Ground-state bootstrap of a loop of three Josephson junctions

Superconducting islands 1 and 2 and the ground, 0, are joined by the junctions 1–0 (two pairs at a time), 1–2 (flux phase π/2) and 2–0 (area 0.5). A junction of the default area, 1, has capacitance C and Josephson energy 2, in units of e²/2C. H = 4nᵀc⁻¹n + V, where c is the capacitance matrix in units of C, nⱼ = −i ∂/∂φⱼ counts Cooper pairs, with no cut-off, and
  V = −cos φ₂ − 2 cos 2φ₁ + 2 sin(φ₁ − φ₂).
Bound the ground energy E₀ on both sides.

Bounds, including derived ones, are rounded outwards (lower ones down, upper ones up). Gaps and growth factors come from the printed numbers.

Here c = [2, −1; −1, 1.5], so the charging energy is 3n₁² + 4n₁n₂ + 4n₂². The ground state is invariant under (φ₁, φ₂) → (−φ₁ + π, −φ₂). For an angle θ, write i[H, θ] = 2κm with [θ, m] = i, and V′ = i[m, V]. The stationarity of m sin tθ is the recursion 2κt⟨m cos tθ m⟩ = ⟨V′ sin tθ⟩ − ½κt³⟨cos tθ⟩. For instance, at t = 1:
  θ = 2φ₁: κ = 12, m = (3n₁ + 2n₂)/6, V′ = (sin φ₂ + 6 sin 2φ₁ + cos(φ₁ − φ₂))/3
    ⟨m cos θ m⟩ = (6 − 36⟨cos 2φ₁⟩ + ⟨sin(φ₁ + φ₂)⟩ − ⟨cos(2φ₁ + φ₂)⟩ + ⟨cos(2φ₁ − φ₂)⟩ − 6⟨cos 4φ₁⟩ + ⟨sin(3φ₁ − φ₂)⟩)/144
  θ = φ₁ − φ₂: κ = 3, m = (n₁ − 2n₂)/3, V′ = (−2 sin φ₂ + 4 sin 2φ₁ + 6 cos(φ₁ − φ₂))/3
    ⟨m cos θ m⟩ = (2⟨cos φ₁⟩ + 4⟨cos(φ₁ + φ₂)⟩ − 9⟨cos(φ₁ − φ₂)⟩ − 2⟨cos(φ₁ − 2φ₂)⟩ − 4⟨cos(3φ₁ − φ₂)⟩ + 6⟨sin(2φ₁ − 2φ₂)⟩)/36
  θ = φ₂: κ = 4, m = 0.5n₁ + n₂, V′ = sin φ₂ + 2 sin 2φ₁ − cos(φ₁ − φ₂)
    ⟨m cos θ m⟩ = (1 − ⟨sin φ₁⟩ − 4⟨cos φ₂⟩ − ⟨cos 2φ₂⟩ − 2⟨cos(2φ₁ + φ₂)⟩ + 2⟨cos(2φ₁ − φ₂)⟩ + ⟨sin(φ₁ − 2φ₂)⟩)/16

For a real periodic F, H is the local energy ε = (H exp F)/exp F plus a positive form in the operators ∂ⱼ − ∂ⱼF. Take
  F = 0.2 cos φ₂ + 0.14 cos 2φ₁ − 0.43 sin(φ₁ − φ₂)
  ∂₁F = −0.28 sin 2φ₁ − 0.43 cos(φ₁ − φ₂)
  ∂₂F = −0.2 sin φ₂ + 0.43 cos(φ₁ − φ₂)
  ε = −0.47495 + 0.172 sin φ₁ − 0.2 cos φ₂ − 0.32 cos 2φ₁ − 0.1204 sin(φ₁ + φ₂) + 0.71 sin(φ₁ − φ₂) + 0.08 cos 2φ₂ + 0.112 cos(2φ₁ + φ₂) − 0.112 cos(2φ₁ − φ₂) − 0.172 sin(φ₁ − 2φ₂) + 0.1176 cos 4φ₁ − 0.1204 sin(3φ₁ − φ₂) − 0.27735 cos(2φ₁ − 2φ₂)
A sum of squares proves ε ≥ −1.43, so E₀ ≥ −1.43. With more harmonics,
  F = 0.02 sin φ₁ + 0.19 cos φ₂ + 0.15 cos 2φ₁ − 0.54 sin(φ₁ − φ₂) + 0.01 sin(φ₁ − 2φ₂) + 0.03 cos(2φ₁ − 2φ₂)
  ε = −0.65115 + 0.2862 sin φ₁ − 0.2022 cos φ₂ − 0.2006 cos 2φ₁ − 0.1544 sin(φ₁ + φ₂) + 0.2638 sin(φ₁ − φ₂) + 0.0544 cos 2φ₂ + 0.018 sin 3φ₁ + 0.114 cos(2φ₁ + φ₂) − 0.126 cos(2φ₁ − φ₂) − 0.003 sin(φ₁ + 2φ₂) − 0.094 sin(φ₁ − 2φ₂) + 0.135 cos 4φ₁ − 0.162 sin(3φ₁ − φ₂) − 0.0772 cos(2φ₁ − 2φ₂) + 0.0114 sin(φ₁ − 3φ₂) − 0.0018 sin(3φ₁ − 2φ₂) + 0.0498 cos(2φ₁ − 3φ₂) + 0.018 cos(4φ₁ − 2φ₂) − 0.0972 sin(3φ₁ − 3φ₂) − 0.00055 cos(2φ₁ − 4φ₂) + 0.003 sin(3φ₁ − 4φ₂) + 0.0054 cos(4φ₁ − 4φ₂)
Now ε ≥ −1.24, so E₀ ≥ −1.24.

At level L, an operator O combines products of up to L of V's exponentials, and of up to L − 1 with one nⱼ. Every state has ⟨O†O⟩ ≥ 0, and the ground state is stationary and has ⟨O†[H, O]⟩ ≥ 0 too. The least and greatest ⟨H⟩ that they allow bound E₀, by exactly checked semidefinite duals. The gap is from the lower bound to the best trial energy, relative to the energy gained from V, −E₀ ≈ 0.859.

L | operators | lower, from ⟨O†O⟩ alone | lower | upper | gap | seconds
1 | 9 | −1.607 | −1.193 | none | 0.39 | 0.06
2 | 39 | −0.888 | −0.8615 | 1.350 | 0.0023 | 0.6
3 | 103 | −0.8611 | −0.85948728 | 0.162 | 2.1×10⁻⁷ | 14

Trial states give E₀ ≤ −0.313 (a product state) and E₀ ≤ −0.85948710 (all |nⱼ| ≤ 15). The bootstrap's upper bound can't pass about −0.40, the ground energy with n shifted by (0, 0.5), whose commutators are the same. With constraints left out at level 2:

restriction | lower | distance from the best trial energy grows by
only multiples of one term's angle | −0.886 | ×13
⟨O†[H, O]⟩ ≥ 0 only at level 1, stationarity kept | −0.882 | ×11
no product of two exponentials | −0.922 | ×31
no new operator uses 2φ₁ | −0.893 | ×17
no new operator uses φ₂ | −0.898 | ×19

The constraints bound other means too. The last two columns are uncertified.

mean of | certified at level 2, with ⟨H⟩ ≤ the trial energy | an optimum of ⟨O†O⟩ ≥ 0 at level 1 | product state
cos 2φ₁ | [0.1560, 0.1659] | 0.35 | 0.15
sin(φ₁ − φ₂) | [−0.524, −0.495] | −0.62 | −0.032
cos φ₂ | [0.222, 0.250] | 0.55 | 0.28
n₁² | [0.191, 0.213] | 0.23 | 0.059
n₁n₂ | [−0.156, −0.136] | −0.12 | 0 within 10⁻⁴
n₂² | [0.164, 0.185] | 0.17 | 0.042

O = 0.7 sin φ₂ − 0.1 sin 2φ₁ + cos(φ₁ − φ₂) has zero mean, ⟨O[H, O]⟩ ≤ 2.376 and ⟨O²⟩ ≥ 0.669, so E₁ − E₀ ≤ 3.552 (diagonalization gives 1.953). Second-order perturbation theory gives −0.9583, which is provably too low.